Valence bonds for a Heisenberg magnet on a graph of six sites and nine bonds

Site i has spin sᵢ and spin vector Sᵢ (ħ = 1). Enclose the lowest level E₀ of total spin 0, for
  (a) H = 4S₁·S₂ + 4S₁·S₃ + 3S₁·S₄ + 4S₂·S₄ + 3S₂·S₅ + 4S₃·S₄ + 3S₃·S₅ + 4S₄·S₅ + S₅·S₆, with all spins 1/2
  (b) H = 4S₁·S₂ + 4S₁·S₃ + 3S₁·S₄ + 5S₂·S₄ + 4S₂·S₅ + 5S₃·S₄ + 4S₃·S₅ + 4S₄·S₅ + 3S₅·S₆, with all spins 1/2
  (c) H = 2S₁·S₂ + 2S₁·S₃ + 3S₁·S₄ − S₂·S₄ + 2S₂·S₅ − S₃·S₄ + 2S₃·S₅ + 2S₄·S₅ + 3S₅·S₆, with all spins 1/2
  (d) H = 2S₁·S₂ + 2S₁·S₃ + 2S₁·S₄ + S₂·S₄ + 2S₂·S₅ + S₃·S₄ + 2S₃·S₅ + S₄·S₅ + S₅·S₆, with all spins 1/2

Bounds, including those on percentages, are rounded outwards (lower ones down, upper ones up). Percentages come from the rounded numbers as printed.

(a) Let (i j) be the singlet ↑ᵢ↓ⱼ − ↓ᵢ↑ⱼ. A basis is a = (1 2)(3 4)(5 6), b = (1 6)(2 3)(4 5), c = (1 2)(3 6)(4 5), d = (1 4)(2 3)(5 6), e = (1 6)(2 5)(3 4). The operator Tᵢⱼ = ½ − 2Sᵢ·Sⱼ is 1 minus the swap, and crossed bonds reduce by (1 3)(2 4) = (1 2)(3 4) + (1 4)(2 3). It turns a, b, c, d, e into
  T₁₂: 2a, −c, 2c, −a, −a
  T₁₃: a + d, b + c, b + c, a + d, −a − b − c − d
  T₁₄: −d, −d, a + b + c + d + e, 2d, a + b + c + d + e
  T₂₄: a + d, b + e, −a − b − d − e, a + d, b + e
  T₂₅: −e, −e, a + b + c + d + e, a + b + c + d + e, 2e
  T₃₄: 2a, −e, −a, −a, 2e
  T₃₅: a + c, b + e, a + c, −a − b − c − e, b + e
  T₄₅: −c, 2b, 2c, −b, −b
  T₅₆: 2a, −d, −a, 2d, −a
Here H = 15/2 + K/2 with K = −4T₁₂ − 4T₁₃ − 3T₁₄ − 4T₂₄ − 3T₂₅ − 4T₃₄ − 3T₃₅ − 4T₄₅ − T₅₆, and
  Ka = −29a + c − 5d + 3e
  Kb = −19b + 4d
  Kc = −6b − 29c − 2d − 2e
  Kd = 4b − 19d
  Ke = 6a − 2b + c + d − 24e

The characteristic polynomial is x⁵ + 120x⁴ + 5678x³ + 132268x² + 1514681x + 6807540 = (x + 15)(x + 23)(x³ + 82x² + 2217x + 19732). At x = −31.68 − u, x³ + 82x² + 2217x + 19732 is −(u³ + 13.04u² + 32.3472u + 0.280…), which has no zero for u ≥ 0, and at x = −31.67 it has the other sign, about 0.041. The factor x + 23 vanishes at −23 and x + 15 vanishes at −15. So the lowest root lies between −31.68 and −31.67. Hence −8.34 ≤ E₀ ≤ −8.335. The best single pairing, (1 3)(2 4)(5 6), has −27/4, so resonance supplies between 19% and 20% of E₀.

(b) Here H = 9 + K/2 with K = −4T₁₂ − 4T₁₃ − 3T₁₄ − 5T₂₄ − 4T₂₅ − 5T₃₄ − 4T₃₅ − 4T₄₅ − 3T₅₆, and
  Ka = −37a − 6d + 4e
  Kb = −21b + 6d
  Kc = 2a − 6b − 31c − 2d − 2e
  Kd = 4b − 25d
  Ke = 8a − 4b + c + d − 30e

The characteristic polynomial is x⁵ + 144x⁴ + 8166x³ + 227804x² + 3121921x + 16775484 = (x² + 46x + 501)(x³ + 98x² + 3157x + 33484). At x = −40.04 − u, x³ + 98x² + 3157x + 33484 is −(u³ + 22.12u² + 118.7648u + 0.715…), and at x = −40.03 it is about 0.47. The factor x² + 46x + 501 first vanishes at −23 − 2√7 ≈ −28.29. So the lowest root lies between −40.04 and −40.03. Hence −11.02 ≤ E₀ ≤ −11.015. The best single pairing, (1 2)(3 4)(5 6), has −9, so resonance supplies between 18% and 19% of E₀.

(c) Here H = 7/2 + K/2 with K = −2T₁₂ − 2T₁₃ − 3T₁₄ + T₂₄ − 2T₂₅ + T₃₄ − 2T₃₅ − 2T₄₅ − 3T₅₆, and
  Ka = −11a + 2d + 2e
  Kb = −7b + 6d
  Kc = −6a − 8b − 17c − 6d − 6e
  Kd = 2b − 15d
  Ke = 4a − c − d − 6e

The characteristic polynomial is x⁵ + 56x⁴ + 1182x³ + 11572x² + 51689x + 84444 = (x² + 22x + 93)(x³ + 34x² + 341x + 908). At x = −17.41 − u, x³ + 34x² + 341x + 908 is −(u³ + 18.23u² + 66.4443u + 0.246…), and at x = −17.4 it is 0.416. The factor x² + 22x + 93 first vanishes at −11 − 2√7 ≈ −16.29. So the lowest root lies between −17.41 and −17.4. Hence −5.205 ≤ E₀ ≤ −5.2. The best single pairing, (1 4)(2 3)(5 6), has −9/2, so resonance supplies between 13% and 14% of E₀.

(d) Here H = 7/2 + K/2 with K = −2T₁₂ − 2T₁₃ − 2T₁₄ − T₂₄ − 2T₂₅ − T₃₄ − 2T₃₅ − T₄₅ − T₅₆, and
  Ka = −13a − c − d + 2e
  Kb = −7b + 3d
  Kc = −3a − 5b − 14c − 3d − 3e
  Kd = b − 11d
  Ke = 3a − 2b − 11e

The characteristic polynomial is x⁵ + 56x⁴ + 1228x³ + 13148x² + 68548x + 138824 = (x + 14)(x² + 18x + 74)(x² + 24x + 134). The factor x² + 24x + 134 first vanishes at −12 − √10 ≈ −15.16 and x² + 18x + 74 first vanishes at −9 − √7 ≈ −11.65. The lowest root is −12 − √10 ≈ −15.1623. Hence E₀ = −5/2 − √10/2 ≈ −4.0811. The best single pairing, (1 4)(2 6)(3 5), has −3, so resonance supplies about 26% of E₀.